Stability against breakup of charges (+5, −1, −1, −1, −2) of masses (10, 10, 10, 1, 1)

Five point charges move in continuous three-dimensional space, with H = Σ pᵢ²/2mᵢ + Σᵢ<ⱼ qᵢqⱼ/rᵢⱼ and ħ = 1. Particles 1 to 5 have charges +5, −1, −1, −1, −2 and masses 10, 10, 10, 1, 1. E is the bottom of the spectrum, at zero total momentum, with identical particles symmetric in space. Labels such as 12 name groups of particles. Is there a bound state, and by how much?

All bounds are rounded outwards (lower ones down, upper ones up). Percentages come from the printed numbers and, except the first trial function's, are rounded down.

By the HVZ theorem the continuum starts at the lowest breakup into two fragments. A trial energy proves binding only against lower bounds on those. A fragment with no attraction counts as 0, and a pair with attraction −g/r and ν = 1/mᵢ + 1/mⱼ has −g²/(2ν). Triples are bounded below by a verified local energy (Barta) or by their pairs, and quadruples by a splitting into triples. Upper bounds come from Gaussians or from their own breakups. Rounded outwards:
12, 13: g = 5, ν = 0.2, energy −62.5
14: g = 5, ν = 1.1, energy [−11.364, −11.363]
15: g = 10, ν = 1.1, energy [−45.455, −45.454]
123: [−114.589, −114.375], at least 83% below its pair 12
124, 134: [−70.260, −70.119], at least 12% below its pair 12
125, 135: [−93.741, −93.551], at least 49% below its pair 12
145: [−50.407, −50.266], at least 10% below its pair 15
1234: [−119.560, −118.778]
1235: [−134.345, −132.881]
1245, 1345: [−96.360, −95.881]

The breakups, up to symmetry, are:
fragments | their charges | energy
1235 + 4 | +1, −1 | [−134.345, −132.881]
1234 + 5 | +2, −2 | [−119.560, −118.778]
123 + 45 | +3, −3 | [−114.589, −114.375]
1245 + 3 | +1, −1 | [−96.360, −95.881]
125 + 34 | +2, −2 | [−93.741, −93.551]
124 + 35 | +3, −3 | [−70.260, −70.119]
245 + 13 | −4, +4 | −62.5
145 + 23 | +2, −2 | [−50.407, −50.266]
234 + 15 | −3, +3 | [−45.455, −45.454]
235 + 14 | −4, +4 | [−11.364, −11.363]
2345 + 1 | −5, +5 | 0
The lowest is 1235 + 4. If the lowest breakup has oppositely charged fragments, their 1/r tail binds them. Here every breakup is of that type. So the system is bound whatever a trial function gives.

A first trial function is exp(−Σ aᵢⱼrᵢⱼ²), with a₁₂ = a₁₃ = 150, a₁₄ = 0.28, a₁₅ = 9.4 and the rest zero. Its kinetic energy is (3/2)Σaν ≈ (3/2)(2 × 150 × 0.2 + 0.28 × 1.1 + 9.4 × 1.1) ≈ 106.0. Each ⟨1/r⟩ is √(8/(πΩ)), where Ω is the pair's resistance in a network of conductances aᵢⱼ: Ω₁₂ = Ω₁₃ = 0.006667, Ω₁₄ = 3.571, Ω₁₅ = 0.1064, Ω₂₃ = 0.01333, Ω₂₄ = Ω₃₄ = 3.578, Ω₂₅ = Ω₃₅ = 0.1130, Ω₄₅ = 3.678. The potential energy is −10 × 19.54 − 5 × 0.8445 − 10 × 4.892 + 13.82 + 2 × 0.8436 + 4 × 4.747 + 2 × 0.8321 ≈ −212.4. The total, about −106.4, is 21% short of −134.345.

Sums of such Gaussians, symmetrized and with every aᵢⱼ locally optimized as a random search adds terms, under a growing cap on their widths, give in ball arithmetic the upper bounds U. Margins are relative, and rounded down.
Gaussians | U | margin below −134.345 | below −132.881 (no proof) | seconds
1 | −118.1 | −12.1% | −11.2% | 0.03
4 | −131.1 | −2.42% | −1.35% | 0.1
12 | −133.0 | −1.01% | 0.0895% | 0.8
35 | −133.395 | −0.708% | 0.386% | 2.2
100 | −133.496 | −0.632% | 0.462% | 6.4
300 | −133.511 | −0.621% | 0.474% | 34

The system is bound, as argued above. But U doesn't get below −134.345, so no least binding energy is proved. A separate splitting of H into triples gives E ≥ −135.13, so the binding energy is at most 2.25.

In the last trial state (⟨1/r⟩ is rounded so as to raise the energy, and ⟨r⟩ is uncertified):
pairs | qᵢqⱼ | ⟨1/r⟩ | ⟨r⟩ | ⟨r⟩ of the pair alone
12, 13 | −5 | 24.272 | 0.0621 | 0.0600
14 | −5 | 1.3365 | 1.21 | 0.330
15 | −10 | 6.1973 | 0.248 | 0.165
23 | +1 | 16.491 | 0.0814 | –
24, 34 | +1 | 1.3275 | 1.21 | –
25, 35 | +2 | 5.7028 | 0.255 | –
45 | +2 | 1.2014 | 1.25 | –